Free energy of a spin-1 Heisenberg cluster of six sites

Quantum spins a, b, c, d, e, f of size 1 have H = ΣJ S·S′ = 3 (a·d + d·f) + a·e + b·e + c·e + d·e. With ħ and Boltzmann's constant 1, bound F = −T ln Z at T = 2.

Bounds are rounded outwards (lower ones down, upper ones up), and the gaps between them come from the printed numbers.

There are 3⁶ = 729 states. With X = S(S + 1) = 2, the means mₙ of Hⁿ over them are m₁ = 0, m₂ = ΣJ²XX′/3 = (2×9×2² + 4×2²)/3 = 88/3 and, with one triangle, ade, m₃ = (2/3)ΣΠ(JX) − ΣJ³XX′/6 = (2/3)(24) − 232/6 = −68/3. Exact integer traces give the next ones as 5728/3, −38620/9, 1484968/9, −5879524/9.

Adding angular momenta, 3 d·(a + f) ≥ −9 and e·(a + b + c + d) ≥ −5, so H ≥ −14. Parallel spins give the ceiling 10.

Z/729 is the mean over the spectrum of φ(x) = exp(−(1/2)x), whose derivatives alternate in sign. A Gauss, Radau or Lobatto rule replaces the spectrum by a few weighted nodes with the same first K moments. It fixes none, one or both of those two ends as nodes, and the others are the roots of an orthogonal polynomial. By Hermite's remainder it overestimates Z if it has a node at −14, and otherwise underestimates it.
K = 2: Radau gives (22/169) φ(−14) + (147/169) φ(44/21) ≈ 142.757 + 0.305, so F ≥ −23.110.
   Radau gives (75/97) φ(−44/15) + (22/97) φ(10) ≈ 3.352 + 0.002, so F ≤ −15.603.
K = 3: Lobatto gives 0.065867 φ(−14) + 0.77557 φ(−71/83) + 0.15856 φ(10) ≈ 72.23 + 1.19 + 0.001, so F ≥ −21.776.
   Gauss, from the roots of 66x² + 51x − 1936, gives 0.46442 φ(−5.8162) + 0.5356 φ(5.043) ≈ 8.509 + 0.043, so F ≤ −17.475.
K = 4: Radau, from the roots of 5143x² − 12270x − 116826, gives 0.03202 φ(−14) + 0.5559 φ(−3.720) + 0.4121 φ(6.106) ≈ 35.11 + 3.57 + 0.02, so F ≥ −20.496.
   Radau, from the roots of 2587x² + 13602x − 41850, gives 0.30497 φ(−7.434) + 0.59858 φ(2.176) + 0.096453 φ(10) ≈ 12.55 + 0.20 + 0.0006, so F ≤ −18.274.
K = 5: Lobatto, from the roots of 412161x² + 852019x − 7792469, gives 0.01865 φ(−14) + 0.4033 φ(−5.503) + 0.5027 φ(3.436) + 0.07532 φ(10) ≈ 20.45 + 6.32 + 0.09 + 0.0005, so F ≥ −19.765.
   Gauss, from the roots of x³ + 2.08540x² − 63.4795x − 38.5051, gives 0.188810 φ(−8.80103) + 0.5398 φ(−0.5982) + 0.2714 φ(7.314) ≈ 15.387 + 0.728 + 0.007, so F ≤ −18.743.
K = 6: Radau, from the roots of x³ − 1.549x² − 54.81x + 44.05, gives 0.010755 φ(−14) + 0.27345 φ(−7.076) + 0.50023 φ(0.7950) + 0.21556 φ(7.830) ≈ 11.79 + 9.41 + 0.34 + 0.004, so F ≥ −19.324.
   Radau, from the roots of x³ + 7.157568x² − 36.81088x − 120.5577, gives 0.127794 φ(−9.67445) + 0.453828 φ(−2.48924) + 0.363997 φ(5.00612) + 0.0543814 φ(10) ≈ 16.12 + 1.58 + 0.03 + 0.0004, so F ≤ −18.933.

Twenty traces took 0.2 s. Gaps are relative to −T ln 729 − F, which is 5.87 at the last row's midpoint, and some odd K are skipped.
K | F ≥ | F ≤ | gap
6 | −19.324 | −18.933 | 6.7%
7 | −19.141 | −19.009 | 2.2%
8 | −19.078 | −19.037 | 0.70%
9 | −19.058 | −19.047 | 0.19%
10 | −19.0525 | −19.0497 | 0.048%
12 | −19.05072 | −19.05058 | 0.0024%
14 | −19.0506243 | −19.0506196 | 8.0×10⁻⁵%
For the lower bound at K = 6, the bond-by-bond floor −20 gives −20.169, and the floor −12.29 from a certified diagonalization gives −19.181.

The susceptibility has χT = tr M²e^(−H/T)/Z, with M = ΣSᶻ. The same rules bound that trace, on the spectrum weighted by M², and it is divided by the opposite bound on Z. The mean of M² over all states is ΣX/3 = 4, that of M²H is (2/9)ΣJXX′ = 80/9, and higher powers of H give 136, 5072/9, 244840/27, 1107760/27. With K = 12:
T | F ≥ | F ≤ | χT ≥ | χT ≤
8 | −54.570 | −54.569 | 3.063 | 3.064
4 | −29.858 | −29.857 | 2.481 | 2.482
2 | −19.051 | −19.050 | 1.918 | 1.919
1 | −14.87 | −14.83 | 1.50 | 1.61
1/2 | −13.73 | −13.24 | 0.52 | 4.95